Onsager's lower bound for Pa¹⁴⁺

The protactinium ion Pa¹⁴⁺ has 77 electrons and a fixed nucleus, with H = Σᵢ(−½∇ᵢ² − 91/rᵢ) + W (continuum, nonrelativistic, atomic units), where W sums 1/rᵢⱼ over 2926 pairs. Bound its lowest energy E by replacing W with a one-electron potential.

Bounds are rounded outwards (lower ones down, upper ones up). Gaps and percentages come from the printed numbers.

The Hartree–Fock determinant [Xe] 4f¹⁴ 5d⁹ ²D gives E ≤ −24955. Its repulsion, 8651, is a spherical Hartree energy of 9067 less X = 416 for exchange and self-interaction. Dropping W leaves hydrogenic shells with 2, 8, 18, 32 and 17 electrons, so E ≥ −91²(2/2 + 8/8 + 18/18 + 32/32 + 17/50) ≥ −35940.

Smear each electron into a unit cloud ∝ exp(−|x − xᵢ|²/s²). By Newton's theorem two clouds repel by at most 1/rᵢⱼ, and the 77 clouds minus any screening charge σ have positive Coulomb energy, a square that we drop. If σ is a sum of Gaussians with charges q and radii a,

W ≥ Σᵢu(rᵢ) − D,  u(r) = Σq erf(r/√(a² + s²))/r − 1/(√(2π)s),  D = ΣΣqq′/√(π(a² + a′²)).

The electrons are now independent, so E is at least the sum of the 77 lowest levels of −½∇² − 91/r + u, less D. One Gaussian, with q = 62, a = 0.2 and s = 0.054, makes u = 62 erf(r/√0.042916)/r − 1/(0.054√(2π)) and D = 62²/(0.2√(2π)) ≤ 7667.68. Sturm counts bound the levels from below, per electron: 1s² −3811.14, 2s² −717.54, 2p⁶ −714.00, 3s² −186.15, 3p⁶ −180.05, 3d¹⁰ −166.87, 4s² −65.40, 4p⁶ −61.13, 4d¹⁰ −52.04, 5s² −37.68, 4f¹⁴ −37.21, 5p⁶ −35.88, 5d⁹ −32.28, so E ≥ −18582.74 − 7667.68 ≥ −26251.

Mean radii run from 0.017 to 0.86, so let each electron take, at each r, the allowed s that makes u largest. Each row refits the parameters (the first four rows start from the later ones), and its gap is measured from −24955.

Gaussians in σ | total charge | allowed widths | E ≥ | gap | gap/X | seconds
1 | 62 | 0.054 | −26251 | 1296 | 3.12 | 0.4
5 | 76.9 | 0.043 | −25779 | 824 | 1.98 | 0.5
4 | 77.2 | 0.026, 0.087 | −25501 | 546 | 1.31 | 0.6
5 | 76.9 | 0.019, 0.045, 0.11 | −25432 | 477 | 1.15 | 0.6
1 | 59.7 | all | −26017 | 1062 | 2.55 | 0.3
2 | 71.3 | all | −25428 | 473 | 1.14 | 0.3
3 | 75.1 | all | −25370 | 415 | 0.998 | 0.9
4 | 76.7 | all | −25358 | 403 | 0.969 | 1
5 | 77 | all | −25357 | 402 | 0.966 | 1

Of the first row's gap, more Gaussians alone remove 36%, free widths alone 18%, and both 69%.

With the single width 0.043, (q, a) = (1.4, 0.04), (3.7, 0.057), (15.3, 0.1), (33, 0.27), (23.5, 0.65) gives D ≤ 8597.08 and, per electron, the lower bounds 1s² −3732.92, 2s² −667.65, 2p⁶ −656.81, 3s² −176.29, 3p⁶ −167.58, 3d¹⁰ −147.83, 4s² −55.20, 4p⁶ −50.85, 4d¹⁰ −41.87, 4f¹⁴ −28.98, 5s² −24.52, 5p⁶ −22.82, 5d⁹ −19.65, so E ≥ −17181.09 − 8597.08 ≥ −25779.

The last row's (q, a) = (1.7, 0.016), (5.8, 0.045), (14.1, 0.11), (32.1, 0.27), (23.3, 0.66) gives D ≤ 8977.34 (the unrounded sum of self-energies near 72.1, 298, 721, 1522, 328 and cross terms near 233, 243, 228, 67.7, 776, 767, 231, 1752, 554, 1184). At a few radii, with one term for each Gaussian and the smeared electron's self-energy last, adding the terms as rounded:

r | best s | u(r) | screened charge 91 − ru
0.01 | 0.011 | 91 + 139 + 144 + 134 + 40 − 36 = 512 | 85.9
0.03 | 0.017 | 53 + 120 + 140 + 133 + 40 − 23 = 463 | 77.1
0.1 | 0.036 | 17.0 + 57.2 + 109.7 + 127.2 + 39.5 − 11.1 = 339.5 | 57.1
0.3 | 0.085 | 5.7 + 19.3 + 46.9 + 92.7 + 37.0 − 4.7 = 196.9 | 31.9
1 | 0.32 | 1.70 + 5.80 + 14.10 + 32.08 + 22.05 − 1.25 = 74.48 | 16.5

Its lowest levels, beside those of the bare nucleus:

subshell | electrons | −91²/2n² | level ≥ | running sum
1s | 2 | −4141 | −3645.69 | −7291.38
2s | 2 | −1035 | −643.21 | −8577.80
2p | 6 | −1035 | −624.02 | −12321.92
3s | 2 | −460 | −169.86 | −12661.64
3p | 6 | −460 | −160.19 | −13622.78
3d | 10 | −460 | −141.73 | −15040.08
4s | 2 | −259 | −50.12 | −15140.32
4p | 6 | −259 | −45.58 | −15413.80
4d | 10 | −259 | −36.99 | −15783.70
4f | 14 | −259 | −25.00 | −16133.70
5s | 2 | −166 | −17.78 | −16169.26
5p | 6 | −166 | −15.95 | −16264.96
5d | 9 | −166 | −12.66 | −16378.90

So E ≥ −16378.90 − 8977.34 ≥ −25357, and the gap of 402 is 1.6% of the upper bound's size and 4.6% of the repulsion. Deleting each Gaussian in turn, without refitting, costs 70, 385, 1032, 1951 and 361.

Evaluating each step in the determinant splits the gap (uncertified):

source | first row | last row
smearing | 534 | 174
square: clouds about their spherical mean | 310 | 223
square: that mean minus σ | 368 | 1
the rest: orbital relaxation, mesh and rounding | 84 | 4

The hole energy, u minus the potential of σ, stands in for exchange. Per electron:

orbital | ⟨r⟩ | s there | exchange | hole energy | ratio
1s | 0.017 | 0.013 | −32.0 | −49.0 | 1.5
2s | 0.070 | 0.028 | −13.4 | −23.3 | 1.7
2p | 0.059 | 0.025 | −13.3 | −25.8 | 1.9
3s | 0.17 | 0.054 | −6.89 | −12.5 | 1.8
3p | 0.16 | 0.051 | −6.76 | −13.2 | 2.0
3d | 0.14 | 0.046 | −6.61 | −13.9 | 2.1
4s | 0.37 | 0.10 | −3.73 | −6.74 | 1.8
4p | 0.37 | 0.10 | −3.58 | −6.82 | 1.9
4d | 0.37 | 0.10 | −3.31 | −6.81 | 2.1
4f | 0.35 | 0.097 | −2.87 | −6.68 | 2.3
5s | 0.76 | 0.23 | −1.61 | −3.15 | 2.0
5p | 0.79 | 0.24 | −1.46 | −3.04 | 2.1
5d | 0.86 | 0.27 | −1.17 | −2.77 | 2.4

Summed over the determinant's electrons, hole energies overshoot exchange by 34, 95, 123, 114 and 27 in shells n = 1, 2, 3, 4 and 5. The gap is 34 times the 5d orbital's binding energy, 11.9, far too coarse for ionization energies.